Bounds from closed walks for the attractive Hubbard model on the stacked honeycomb lattice at n = 1

Spin-½ electrons move on an infinite three-dimensional lattice with sites A and B in each cell. Each cell's bonds, with the far end's cell offset in brackets, are of two types:
  α: A–B, B–A(1,0,0), B–A(0,1,0), with t = 1
  β (between layers): A–A(0,0,1), B–B(0,0,1), with t = 0.5
Each site has five bonds.

  H = −Σ_bonds t T_ij + Σ_sites U d_i,

with T_ij = Σ_σ (c†_iσ c_jσ + h.c.), n_i = n_i↑ + n_i↓ and d_i = n_i↑ n_i↓. Here U = −8. There is n = 1 electron per site, and e is the ground-state energy per site. What do closed walks prove about e and ⟨d⟩?

Bounds are rounded outwards (lower ones down, upper ones up). Gaps come from the printed bounds.

The Langer–Mattis bound. The lattice is bipartite, so averaging over particle–hole conjugation makes every ⟨n_iσ⟩ = ½. Then b_iσ = (2n_i,−σ − 1)c_iσ has {b, b†} = 1 and ⟨{c, b†}⟩ = 0, so c and b obey Pauli's principle as two orbitals would. Since d = (c†b + b†c)/4 + n_σ/2, H is quadratic in them apart from U/4 per site, and a level ε of the hopping matrix gives the block [[ε, −1], [−1, 0]] for each spin. Filling the negative levels gives
  e ≥ −2 − avg √(ε² + 4),
where avg is the mean over that matrix's spectrum. The Fermi sea in a staggered potential ±Δ, averaged over its sign, has ⟨d_i⟩ = ¼ + m_i², m_i being its staggered shift of ⟨n_i↑⟩. With |U|m² ≥ 2Δm − Δ²/|U|,
  e ≤ −2 + Δ²/8 − avg √(ε² + Δ²).

At wave vector k the levels solve ε² + (2 cos k₃)ε − 2.5 − 2 cos k₁ − 2 cos k₂ − 2 cos(k₁ − k₂) + 0.5 cos 2k₃ = 0. Let w count the walks of j steps to each site, weighted by the product of their t. Then Σw², averaged over the start, is M_2j = avg ε^2j.
  From A (and likewise B), by j:
    1: 1 on B(−1,0,0), B(0,−1,0), B; 0.5 on A(0,0,−1), A(0,0,1). Σw² = 3.5.
    2: 3.5 on A; 1 on B(−1,0,−1), A(−1,0,0), B(−1,0,1), A(−1,1,0), B(0,−1,−1), A(0,−1,0), B(0,−1,1), B(0,0,−1), B(0,0,1), A(0,1,0), A(1,−1,0), A(1,0,0); 0.25 on A(0,0,−2), A(0,0,2). Σw² = 24.375.
    3: 6.5 on 3 sites; 4.875 on A(0,0,−1), A(0,0,1); 2 on 3 sites; 1.5 on 12 sites; 1 on 6 sites; 0.75 on 6 sites; 0.125 on A(0,0,−3), A(0,0,3). Σw² = 222.6875.
    4: 24.375 on A; 11.5 on 6 sites; 11 on 6 sites; 4.75 on A(0,0,−2), A(0,0,2); 4 on 6 sites; 2 on 18 sites; 1.5 on 12 sites; 1 on 6 sites; 0.5 on 6 sites; 0.0625 on A(0,0,−4), A(0,0,4). Σw² ≈ 2361.3.
    5: 57.875 on 3 sites; 49.0625 on A(0,0,−1), A(0,0,1); 28 on 3 sites; 23.75 on 12 sites; 16 on 6 sites; 13.75 on 6 sites; 5 on 18 sites; 3.90625 on A(0,0,−3), A(0,0,3); 3 on 6 sites; 2.5 on 24 sites; 2 on 3 sites; 1.25 on 12 sites; 1 on 6 sites; 0.3125 on 6 sites; 0.03125 on A(0,0,−5), A(0,0,5). Σw² ≈ 27376.
Carried on to j = 6, this gives M_2 = 3.5, M_4 = 24.375, M_6 = 222.6875, M_8 ≈ 2361.3, M_10 ≈ 27376 and M_12 ≈ 336270. Numbers marked ≈ are rounded from exact fractions, which the later steps use.

In x = ε², the square root has negative even derivatives and positive odd ones. So Gauss's quadrature overestimates its mean, and Radau's, with an extra node at x = 0, underestimates it.
  One Gauss node, at M_2: e ≥ −2 − √(3.5 + 4) ≥ −4.7387.
  One Radau node, at M_4/M_2 = 195/28 with weight M_2²/M_4 = 98/195, and Δ = 3.6: −2 + 1.62 − (97/195) × 3.6 − (98/195)√(195/28 + 12.96) gives e ≤ −4.4140.
More nodes are zeros of the orthogonal polynomials P_(j+1) = εP_j − a_j P_(j−1), with a_j = 3.5, 97/28, 11857/2716, ≈3.9803, ≈3.7957, ≈4.2409. An equation with ≈ has rounded coefficients, and the nodes solve the exact one. Each sum is of weight × square root, and its bound is certified from unrounded values.
  Gauss, to M_6: 776x² − 8792x + 11857 = 0 at 1.56470 and 9.76519; 0.76400 × 2.35896 + 0.23600 × 3.71015 ≈ 2.67784, so e ≥ −4.6779.
  Radau, to M_8, Δ = 3.6: x² − 15.31x + 42.999 ≈ 0 at 3.705286 and 11.604889; 0.320674 × 3.600000 + 0.554901 × 4.082314 + 0.124425 × 4.956298 ≈ 4.036394, so e ≤ −4.4163.
  Gauss, to M_10: x³ − 19.106x² + 86.004x − 57.997 ≈ 0 at 0.81593, 5.60245 and 12.68750; 0.55332 × 2.19452 + 0.36962 × 3.09878 + 0.07706 × 4.08503 ≈ 2.67444, so e ≥ −4.6745.
  Radau, to M_12, Δ = 3.6: x³ − 23.347x² + 150.93x − 240.35 ≈ 0 at 2.37818, 7.50869 and 13.45993; 0.24329 × 3.60000 + 0.48302 × 3.91640 + 0.22390 × 4.52423 + 0.04979 × 5.14003 ≈ 4.03644, so e ≤ −4.4164.
Walks of 16, 24 or 32 steps give −4.6742 ≤ e ≤ −4.4164, in 0.1 s. By Radau's rule the lower formula is at most −4.6741.

Anderson's bound instead spreads one cell of H − μN over equivalent terms of an operator h on the sites B000 A001 B001 B002 A011 A101, numbered from 1, and takes its lowest level over all particle numbers. Sites are named by position, so B100 is site B of cell (1,0,0). The best weights, at μ = −4, round to
  h = −3(T_23 + T_35 + T_36)/3 − (T_13 + T_34)/2 − 1.86(d_2 + d_5 + d_6)/3 − 14.14 d_3 + 0.93(n_2 + n_5 + n_6)/3 + 7.07 n_3.
With 0, 1, 2, … electrons the lowest levels are about 0.00, −0.25, −1.444, −1.444, −1.444, −1.444, −1.444, −1.444, −1.444, −1.444, −1.444, −0.25, 0.00. The proved minimum gives e ≥ [−1.4437 − 4 × 2]/2 ≥ −4.7219.
Below, U varies, and the best bounds' gap is relative to U/2 minus the upper bound.
U | Langer–Mattis | cluster | upper bound | gap
−2 | −2.2247 | −2.4365 | −2.1084 | 10%
−4 | −2.9758 | −3.1214 | −2.7420 | 32%
−8 | −4.6742 | −4.7219 | −4.4164 | 62%
−16 | −8.3997 | −8.3577 | −8.2158 | 66%
−32 | −16.2132 | −16.1616 | −16.1090 | 48%
The cluster is better at U = −16 and −32. At large |U| the two formulas tend to U/2 − 7/|U| and U/2 − 3.5/|U|.

Thus, at U = −8, −4.6742 ≤ e ≤ −4.4164. The lower bound comes from walks of 32 steps, by a separate certificate that is not shown. Since e is concave in U with slope ⟨d⟩, the chord to U = −2 gives ⟨d⟩ ≥ (−2.2247 + 4.4164)/6 ≥ 0.365, and that to U = −32 gives ⟨d⟩ ≤ (−4.4164 + 16.1616)/24 ≤ 0.490. Uncertified, the lower formula's slope is 0.445, and a mean-field state with about the energy of the upper bound has 0.453.